CH₃ torsion in (E)-acetaldoxime: the A–E splitting

The CH₃ group of (E)-acetaldoxime (SMILES C/C=N/O), with the dihedral C–N–O–H near 180°, turns about its C–C bond. In cm⁻¹, on 2π-periodic functions,

H = −7.18 d²/dφ² + V, V = 694(1 − cos 3φ)/2 − 3(1 − cos 6φ)/2.

V was fitted to MP2/def2-TZVPP energies along a relaxed scan, and F = 7.18 comes from the reduced moment of inertia; the rounded numbers define H.

H mixes the waves exp(imφ) only within a class of m modulo 3. Let E_A and E_E be the lowest levels for m ≡ 0 and m ≡ 1, and bound δ = E_E − E_A. All claims are about this model, not about experiment.

Bounds, including derived ones, are rounded outwards (lower ones down, upper ones up). Widths, ratios and the difference of two Ritz values come from the printed numbers.

With c = cos 3φ, V = 344 − 347c + 3c² ≥ 0. The positive function exp(bc) has local energy Hψ/ψ = V + 64.62(bc − b²(1 − c²)). At b = 1.5 that is 198.605 − 250.07c + 148.395c², least at c = 0.843, so by Barta's inequality both levels are at least 93.25.

In plane waves the diagonal is 7.18m² + 345.5, and m is coupled to m ± 3 by −173.5 and to m ± 6 by 0.75. For E_E keep the 5 waves m = −5, −2, 1, 4, 7, whose diagonal entries are 525, 374.22, 352.68, 460.38, 697.32. The lowest eigenvector of this block is about (0.239, 0.583, 0.670, 0.378, 0.110), and gives E_E ≤ 104.11.

Since V ≥ 0 and E_E ≤ 104.2, on the omitted waves H − E_E is at least the diagonal matrix 7.18m² − 104.2, which is 355.32 at m = −8, 613.8 at m = 10, 764.58 at m = −11 and 1109.22 at m = 13, and larger beyond. Eliminating them (a Schur complement) therefore takes at most Σₘ H_am H_mb/(7.18m² − 104.2) from the block, as a matrix in a and b. The corners lose 173.5²/355.32 + 0.75²/764.58 = 84.719 at m = −5 and 173.5²/613.8 + 0.75²/1109.22 = 49.043 at m = 7; the off-diagonal entries beside them lose −0.366 and −0.212, and the diagonal loses 0.00158 at m = −2 and 0.000916 at m = 4. With 97.60 subtracted from its diagonal, the lowered block has the positive pivots 342.7, 189.1, 96.62, 53.70, 0.064. So E_E ≥ 97.60.

Keeping more waves of least |m| in each class gives:

waves | E_A | E_E | δ | width/final δ | time
1 | ≤ 345.5 | ≤ 352.7 | no bound | – | 1 ms
3 | [2, 131] | [−347, 135] | [−478, 133] | 170000 | 6 ms
5 | [99.26, 103.13] | [97.60, 104.11] | [−6, 5] | 3100 | 20 ms
7 | [100.919, 101.008] | [100.89, 101.08] | [−0.12, 0.17] | 82 | 30 ms
9 | [100.94314, 100.94412] | [100.9463, 100.9489] | [0.0021, 0.0058] | 1.0 | 50 ms
11 | [100.9433197, 100.9433251] | [100.946849, 100.946867] | [0.003523, 0.003548] | 0.0071 | 60 ms
13 | [100.943320486, 100.943320503] | [100.946852077, 100.946852137] | [0.003531574, 0.003531651] | 2.2×10⁻⁵ | 80 ms

With 1 wave the omitted floor, 64.62 at |m| = 3, is not above the rounded upper bound 345.5, so E_A has no Schur bound. Barta's bound misses E_A by 7.7, or 2200 times δ, and the Schur bound overtakes it with 5 waves. The two levels' brackets separate with 9 waves. The difference of two Ritz values is no bound: with 7 waves it is 0.072. For (E)-acetaldoxime the splitting is 105.87 to 105.88 MHz, 0.000492 of the free rotor's value 7.18 cm⁻¹.

Changing one thing at a time:

change | waves | E_A | δ | lower end/0.003531574
CD₃ (F = 4.52) | 17 | [80.779, 80.780] | [0.0001062, 0.0001063] | 0.0301
CT₃ (F = 3.61) | 17 | [72.438, 72.439] | [1.424×10⁻⁵, 1.425×10⁻⁵] | 0.00403
cos 6φ term dropped | 13 | [101.66, 101.67] | [0.00346109, 0.00346121] | 0.980
coefficient 694 lowered to 590 | 13 | [92.621, 92.622] | [0.008633, 0.008634] | 2.44
coefficient 694 raised to 800 | 15 | [108.79, 108.80] | [0.001503, 0.001504] | 0.426

Without the term in cos 6φ H is Mathieu's operator with q = 694/64.62 ≈ 10.7397. The deep-well formula 387.72·√(2/π)·q^(3/4)·exp(−4√q) gives 0.003721, which is 1.08 times the certified 0.00346109.

Gaps and ratios use the printed bounds unless stated. Intermediate decimals and uncertified values are each rounded from full precision. The final splitting is the row with 13 waves.